A one-dimensional mixture of four Bose gases with contact repulsion

Spinless particles fill an infinite line, with ħ = 1, total density 1 and pair potentials λc δ(x − x′). We bound the ground-state energy per particle, E, at λ = 0.02, 0.2, 0.5 and 10.

Species | Density | Mass | c with A | c with B | c with C | c with D
A (boson) | 0.4 | 1 | 3 | 3 | 3 | 3
B (boson) | 0.2 | 1 | 3 | 5 | 2 | 0
C (boson) | 0.3 | 1 | 3 | 2 | 4 | 1
D (boson) | 0.1 | 1 | 3 | 0 | 1 | 3

Bounds on E and e(γ) are rounded outwards (lower ones down, upper ones up). Gaps come from the printed numbers.

A Lieb–Liniger gas of density n, inverse mass μ and coupling g has the energy density μn³e(γ)/2, with γ = g/(μn). Here e rises from γ at weak coupling to π²/3, and is enclosed from its integral equation, at the unrounded γ. The lowest state of any symmetry is bosonic, so this is a lower bound for any set of species that share μ and g. Split H into such pieces, where the μ's of those that hold a species add to at most its 1/mass, and the g's of those that hold a pair to at most its λc. The pieces' energies add to a lower bound.

λ | Piece | n | μ | g | γ | e(γ) ≥ | Energy
0.02 | ABC | 0.9 | 0.59 | 0.04 | 0.0753 | 0.06692 | 0.014391
0.02 | ACD | 0.8 | 0.31 | 0.02 | 0.0806 | 0.07134 | 0.005662
0.02 | B | 0.2 | 0.41 | 0.06 | 0.732 | 0.5002 | 0.000820
0.02 | C | 0.3 | 0.1 | 0.02 | 0.667 | 0.4640 | 0.000626
0.02 | D | 0.1 | 0.69 | 0.04 | 0.580 | 0.4138 | 0.000143
So E ≥ 0.02164. Unused coupling: AB 0.02, AD 0.04.
0.2 | ABC | 0.9 | 0.65 | 0.4 | 0.684 | 0.4736 | 0.11221
0.2 | ACD | 0.8 | 0.31 | 0.2 | 0.806 | 0.5405 | 0.04289
0.2 | B | 0.2 | 0.35 | 0.6 | 8.57 | 2.198 | 0.00308
0.2 | C | 0.3 | 0.04 | 0.2 | 16.7 | 2.630 | 0.00142
0.2 | D | 0.1 | 0.69 | 0.4 | 5.80 | 1.890 | 0.00065
So E ≥ 0.1602. Unused coupling: AB 0.2, AD 0.4.
0.5 | ABC | 0.9 | 0.69 | 1 | 1.61 | 0.9064 | 0.2280
0.5 | ACD | 0.8 | 0.308 | 0.5 | 2.03 | 1.060 | 0.0836
0.5 | B | 0.2 | 0.31 | 1.5 | 24.2 | 2.809 | 0.0035
0.5 | C | 0.3 | 0.002 | 0.5 | 833 | 3.274 | 0.0001
0.5 | D | 0.1 | 0.692 | 1 | 14.5 | 2.550 | 0.0009
So E ≥ 0.316. Unused coupling: AB 0.5, AD 1.
10 | ABC | 0.9 | 0.995 | 20 | 22.3 | 2.775 | 1.0064
10 | ACD | 0.8 | 0.005 | 7.8 | 1950 | 3.283 | 0.0042
10 | B | 0.2 | 0.005 | 30 | 30000 | 3.288 | 0.0001
10 | D | 0.1 | 0.995 | 22.2 | 223 | 3.231 | 0.0016
So E ≥ 1.012. Unused coupling: AA 2.2, AB 10, AC 2.2, AD 22.2, CC 12.2, CD 2.2.

From above, a group of species shares one Lieb–Liniger wavefunction, with μ averaged over its particles and g over its pairs. Groups that overlap are independent, and add the mean field λc n n′ for each two of their species. Separate domains divide the line; n is then the density inside one, and its energy is weighted by its share.

λ | Group | Domain (share) | n | μ | g | γ | e(γ) ≤ | Energy
0.02 | A | 1 (0.42) | 20/21 | 1 | 0.06 | 0.0630 | 0.05655 | 0.010259
0.02 | B | 2 (0.58) | 10/29 | 1 | 0.1 | 0.290 | 0.2292 | 0.002725
0.02 | C | 2 (0.58) | 15/29 | 1 | 0.08 | 0.155 | 0.1304 | 0.005233
0.02 | D | 2 (0.58) | 5/29 | 1 | 0.06 | 0.348 | 0.2687 | 0.000399
Mean field adds 0.005172, so E ≤ 0.02379.
0.2 | A | 1 (0.43) | 40/43 | 1 | 0.6 | 0.645 | 0.4518 | 0.07819
0.2 | B | 2 (0.57) | 20/57 | 1 | 1 | 2.85 | 1.312 | 0.01615
0.2 | C | 2 (0.57) | 10/19 | 1 | 0.8 | 1.52 | 0.8705 | 0.03617
0.2 | D | 2 (0.57) | 10/57 | 1 | 0.6 | 3.42 | 1.457 | 0.00224
Mean field adds 0.05263, so E ≤ 0.1854.
0.5 | A | 1 (0.43) | 40/43 | 1 | 1.5 | 1.61 | 0.9074 | 0.1570
0.5 | BC | 2 (0.57) | 50/57 | 1 | 1.6 | 1.82 | 0.9876 | 0.1900
0.5 | D | 2 (0.57) | 10/57 | 1 | 1.5 | 8.55 | 2.197 | 0.0034
Mean field adds 0.0263, so E ≤ 0.377.
10 | AC | 1 (0.77) | 10/11 | 1 | 1560/49 | 35.0 | 2.946 | 0.8521
10 | B | 2 (0.23) | 20/23 | 1 | 50 | 57.5 | 3.073 | 0.2324
10 | D | 2 (0.23) | 10/23 | 1 | 30 | 69.0 | 3.108 | 0.0294
So E ≤ 1.114.

Method | λ = 0.02 | λ = 0.2 | λ = 0.5 | λ = 10
E ≥, pieces of one species (0.03 s per λ) | 0.00860 | 0.0526 | 0.087 | 0.157
E ≥, pieces of up to two species (0.09 s) | 0.01660 | 0.1163 | 0.215 | 0.529
E ≥, pieces of up to three species (0.1 s) | 0.02164 | 0.1602 | 0.316 | 1.012
E ≥, pieces of up to four species (0.1 s) | 0.02164 | 0.1602 | 0.316 | 1.012
E ≤, all independent | 0.02601 | 0.2267 | 0.523 | 8.858
E ≤, one group | 0.02538 | 0.2018 | 0.412 | 1.435
E ≤, all apart | 0.03251 | 0.2486 | 0.491 | 1.476
E ≤, best grouping | 0.02379 | 0.1854 | 0.377 | 1.114
best gap/upper bound | 9.0% | 14% | 16% | 9.2%